He₇¹³⁺ as a centred hexagon: a two-sided bound from Temple's inequality, with the next level bounded by Sturmians

An electron moves around these fixed nuclei, with positions (x, y, z) in bohr:
  1: charge 2 at (0, 0, 0)
  2: charge 2 at (0.6, 0, 0)
  3: charge 2 at (0.3, 0.52, 0)
  4: charge 2 at (−0.3, 0.52, 0)
  5: charge 2 at (−0.6, 0, 0)
  6: charge 2 at (−0.3, −0.52, 0)
  7: charge 2 at (0.3, −0.52, 0)
E is the ground-state energy. In atomic units, without the constant repulsion between the nuclei, H = −∇²/2 + V, where V is the sum over the nuclei of −(charge)/(distance from the nucleus). Write Δ for ∇².
A variational calculation with many Gaussians gives E ≈ −20.885 (computed). It guides the search, but the proof does not rely on it. The task is to bound E from both sides, without a basis set. Proved bounds are rounded outwards at each step, and the window comes from the printed bounds.

Let E₁ be the next level among states that are even in x, y and z, as the lowest one is. On these states (H − E)(H − E₁) ≥ 0, as no level lies between. For a trial state with mean ⟨H⟩ < E₁ and variance σ² = ⟨H²⟩ − ⟨H⟩², that gives
  ⟨H⟩ − σ²/(E₁ − ⟨H⟩) ≤ E ≤ ⟨H⟩ (Temple's inequality).
E₁ may be replaced by a proved lower bound that is still above ⟨H⟩, but not by a variational estimate, which is too high. So first bound E₁ from below.

Let T = (k² − ∇²)/2. By the Birman–Schwinger principle, H has as many levels below −k²/2 as −kT⁻¹V has eigenvalues above k. For one nucleus of charge Z, that operator's eigenvalues are Z/n, and its eigenfunctions are the Sturmians of shell n, which are hydrogen-like orbitals that all have the exponent k. Keep the shells n ≤ N on each nucleus, and raise its other eigenvalues to Z/(N + 1). In the inner product ⟨f|T|g⟩, that gives
  −kT⁻¹V ≤ C + F,
where the number C is the sum of Z/(N + 1) over the nuclei, and F is the sum of Z(1/n − 1/(N + 1)) times the projection on each shell that is kept. F has finite rank, so its eigenvalues are those of a small matrix of the Sturmians' overlaps. These are polynomials times exponentials, such as (1 + kR) exp(−kR) for two 1s Sturmians a distance R apart. If C plus F's second largest eigenvalue on these states is at most k, then E₁ ≥ −k²/2. Each step tries one more shell on each group of nuclei, up to N = 3, and keeps the best if it gains enough. Here are the smallest such k, rounded up, as shells are added, where N is listed for the groups of nuclei {1} and {2, 3, 4, 5, 6, 7}:
  N | size of the matrix | C | k | F's two largest eigenvalues | −k²/2, rounded down
  1, 1 | 3 | 7.000 | 7.95 | 1.182, 0.950 | −31.7
  2, 1 | 4 | 6.667 | 7.75 | 1.420, 1.075 | −30.1
  1, 2 | 8 | 5.000 | 6.28 | 2.070, 1.277 | −19.8 (kept)
  2, 2 | 9 | 4.667 | 5.94 | 2.469, 1.272 | −17.7
  1, 3 | 18 | 4.000 | 5.57 | 3.169, 1.562 | −15.6 (kept)
  2, 3 | 19 | 3.667 | 5.23 | 3.705, 1.559 | −13.7 (kept)
One more step, not shown, raises the bound by less than 5% of its distance from the computed E, so it is not kept. At k = 5.23, the condition was verified in interval arithmetic, which proves E₁ ≥ −13.7.

Terms that are alike share a coefficient, and are written as sums:
  Σ is over all the nuclei
  Σ_A is over nucleus 1
  Σ_B is over nuclei 2, 3, 4, 5, 6 and 7
  Σ_K is over the pairs (1, 2), (1, 3), (1, 4), (1, 5), (1, 6) and (1, 7), 0.60 apart
  Σ_L is over the pairs (2, 3), (2, 7), (3, 4), (4, 5), (5, 6) and (6, 7), 0.60 apart
  Σ_T is over the triples (1, 2, 3), (1, 2, 7), (1, 3, 4), (1, 4, 5), (1, 5, 6) and (1, 6, 7)
Inside a sum, a, b and d are the electron's distances from the first, second and third nucleus. So |∇a| = 1 and Δa = 2/a, and c = ∇a·∇b is the cosine of the angle between the directions to the two nuclei. Also r² = x² + y² + z².

Now take ψ = P, with P a combination of Slater-like functions, so that Hψ = VP − ΔP/2. The variance is the mean square of Hψ/ψ − ⟨H⟩, the deviation of the local energy. The tables of regions show where that is large, but do not steer the search. Each round scans a fixed list of functions, with exponents and constants sized from the variational calculation, skipping any that are nearly combinations of those in use. Of the candidates that do not raise ⟨H⟩ too far, it keeps the one that gives the least σ². The others shown are sampled afterwards, favouring a low σ² or ⟨H⟩ but leaving out near-ties with the one kept. These rounds are only computed, and the last state is then treated rigorously.

Using the computed E, draw an exponent at random near 0.9√(−2E), and round it. Start with equal orbitals on all the nuclei, P = Σ(exp(−5.8a)).
Then ⟨H⟩ ≈ −18.1 and σ² ≈ 240. Temple's correction is about 240/4.4 ≈ 55.

Round 1. The variance comes from these regions:
  region | probability | share of σ² | mean deviation there
  within 0.2 of nucleus 1 | 6% | 9% | 4
  within 0.2 of nucleus 2, 3, 4, 5, 6 or 7 | 27% | 79% | 13
  elsewhere | 67% | 12% | −6
Some of the candidates have these Laplacians:
  f = Σ_K(exp(−5.8b)/(0.5 + a)), Δf = Σ_K((−11.6/(b(0.5 + a)) + 33.64/(0.5 + a) − 2/(a(0.5 + a)²) + 11.6c/(0.5 + a)² + 2/(0.5 + a)³) exp(−5.8b)).
  f = Σ_K(exp(−4.64a − 1.16b)), Δf = Σ_K((−9.28/a − 2.32/b + 1.3456(17 + 8c)) exp(−4.64a − 1.16b)).
  f = Σ_K((a + b) exp(−2.9a − 2.9b)), Δf = Σ_K((2/a − 5.8(a + b)/a + 2/b − 5.8(a + b)/b − 11.6(1 + c) + 16.82(1 + c)(a + b)) exp(−2.9a − 2.9b)).
With the coefficients that minimize σ² for each of the 82 candidates, the results include:
  function | its coefficient | ⟨H⟩ | σ²
  Σ_T(exp(−2a − 2b − 2d)) | 51 | −20.788 | 2.48
  Σ_K(exp(−5.8b)/(0.5 + a)) | −0.32 | −18.281 | 235
  Σ_K(exp(−4.64a − 1.16b)) | 1.6 | −19.363 | 140
  Σ_K((a + b) exp(−2.9a − 2.9b)) | 9.6 | −20.788 | 1.78
Keep Σ_K((a + b) exp(−2.9a − 2.9b)). Rounded, P = Σ(exp(−5.8a)) + 10 Σ_K((a + b) exp(−2.9a − 2.9b)).
Then ⟨H⟩ ≈ −20.79 and σ² ≈ 1.8. Temple's correction is about 1.8/7.1 ≈ 0.25.

Round 2. The variance comes from these regions:
  region | probability | share of σ² | mean deviation there
  within 0.2 of nucleus 1 | 8% | 8% | −0.9
  within 0.2 of nucleus 2, 3, 4, 5, 6 or 7 | 10% | 23% | −1.0
  in between | 82% | 68% | 0.2
  over 1 from every nucleus | under 0.5% | 1% | 2.5
Some of the candidates have these Laplacians:
  f = Σ_K(a² exp(−5.8b)), Δf = Σ_K((6 − 11.6a²/b + 33.64a² − 23.2ac) exp(−5.8b)).
  f = Σ_K((a + b)² exp(−2.9a − 2.9b)), Δf = Σ_K((4(a + b)/a − 5.8(a + b)²/a + 4(a + b)/b − 5.8(a + b)²/b + 4(1 + c) − 23.2(1 + c)(a + b) + 16.82(1 + c)(a + b)²) exp(−2.9a − 2.9b)).
  f = Σ_L(exp(−4.64a − 1.16b) + exp(−1.16a − 4.64b)), Δf = Σ_L((−9.28/a − 2.32/b + 1.3456(17 + 8c)) exp(−4.64a − 1.16b) + (−2.32/a − 9.28/b + 1.3456(17 + 8c)) exp(−1.16a − 4.64b)).
With the coefficients that minimize σ² for each of the 81 candidates, the results include:
  function | its coefficient | ⟨H⟩ | σ²
  Σ_K(a² exp(−5.8b)) | −1.2 | −20.8460 | 0.785
  Σ_L(exp(−5.8b)/(0.5 + a) + exp(−5.8a)/(0.5 + b)) | no gain (meaning under about 1%)
  Σ_K((a + b)² exp(−2.9a − 2.9b)) | −4.4 | −20.8671 | 0.681
  Σ_T(exp(−2a − 2b − 2d)) | 11 | −20.8787 | 0.104
  Σ_L(exp(−4.64a − 1.16b) + exp(−1.16a − 4.64b)) | no gain
  Σ_T((a + b + d) exp(−2a − 2b − 2d)) | 2.8 | −20.7788 | 1.72
Keep Σ_T(exp(−2a − 2b − 2d)). Rounded, P = Σ(exp(−5.8a)) + 8.4 Σ_K((a + b) exp(−2.9a − 2.9b)) + 10 Σ_T(exp(−2a − 2b − 2d)).
Then ⟨H⟩ ≈ −20.878 and σ² ≈ 0.11. Temple's correction is about 0.11/7.2 ≈ 0.015.

Round 3. The variance comes from these regions:
  region | probability | share of σ² | mean deviation there
  within 0.2 of nucleus 1 | 9% | 28% | −0.5
  within 0.2 of nucleus 2, 3, 4, 5, 6 or 7 | 11% | 11% | −0.04
  in between | 80% | 59% | 0.06
  over 1 from every nucleus | under 0.5% | 2% | 1.5
Some of the candidates have these Laplacians:
  f = Σ_A(exp(−10a)), Δf = Σ_A((100 − 20/a) exp(−10a)).
  f = Σ_A(exp(−20a)), Δf = Σ_A((400 − 40/a) exp(−20a)).
  f = Σ_B(exp(−10a)), Δf = Σ_B((100 − 20/a) exp(−10a)).
  f = Σ_K((b − a) exp(−5.8b)), Δf = Σ_K((−2/a + 2/b − 11.6(b − a)/b + 11.6(c − 1) + 33.64(b − a)) exp(−5.8b)).
  f = Σ_K(ab exp(−2.9a − 2.9b)), Δf = Σ_K((2a/b + 2b/a − 5.8a(2 + c) − 5.8b(2 + c) + 2c + 16.82ab(1 + c)) exp(−2.9a − 2.9b)).
With the coefficients that minimize σ² for each of the 80 candidates, the results include:
  function | its coefficient | ⟨H⟩ | σ²
  Σ_T(abd exp(−2a − 2b − 2d)) | −7.3 | −20.8841 | 0.0267
  Σ_A(exp(−10a)) | 0.16 | −20.8791 | 0.0894
  Σ_A(exp(−20a)) | 0.063 | −20.8787 | 0.0975
  Σ_B(exp(−10a)) | −0.11 | −20.8779 | 0.0885
  Σ_K((a + b)² exp(−2.9a − 2.9b)) | −1.9 | −20.8843 | 0.0286
  Σ_K((b − a) exp(−5.8b)) | 0.31 | −20.8786 | 0.0835
  Σ_K(ab exp(−2.9a − 2.9b)) | −4.0 | −20.8832 | 0.0398
Keep Σ_T(abd exp(−2a − 2b − 2d)). Rounded, P = Σ(exp(−5.8a)) + 11 Σ_K((a + b) exp(−2.9a − 2.9b)) + 10 Σ_T(exp(−2a − 2b − 2d)) − 7 Σ_T(abd exp(−2a − 2b − 2d)).
Then ⟨H⟩ ≈ −20.8841 and σ² ≈ 0.027. Temple's correction is about 0.027/7.2 ≈ 0.0038.
One more round finds a smaller σ², but it is below the search's preset floor on σ², so that state is not kept, and the search stops.

For the last state kept, integration with interval arithmetic on boxes, with separate bounds at the nuclei and far away, gives −20.88445 ≤ ⟨H⟩ ≤ −20.88382 and σ² ≤ 0.0271. Temple's correction is at most 0.0271/7.18 ≤ 0.00378, which proves −20.88823 ≤ E ≤ −20.88382, a window of 0.0044.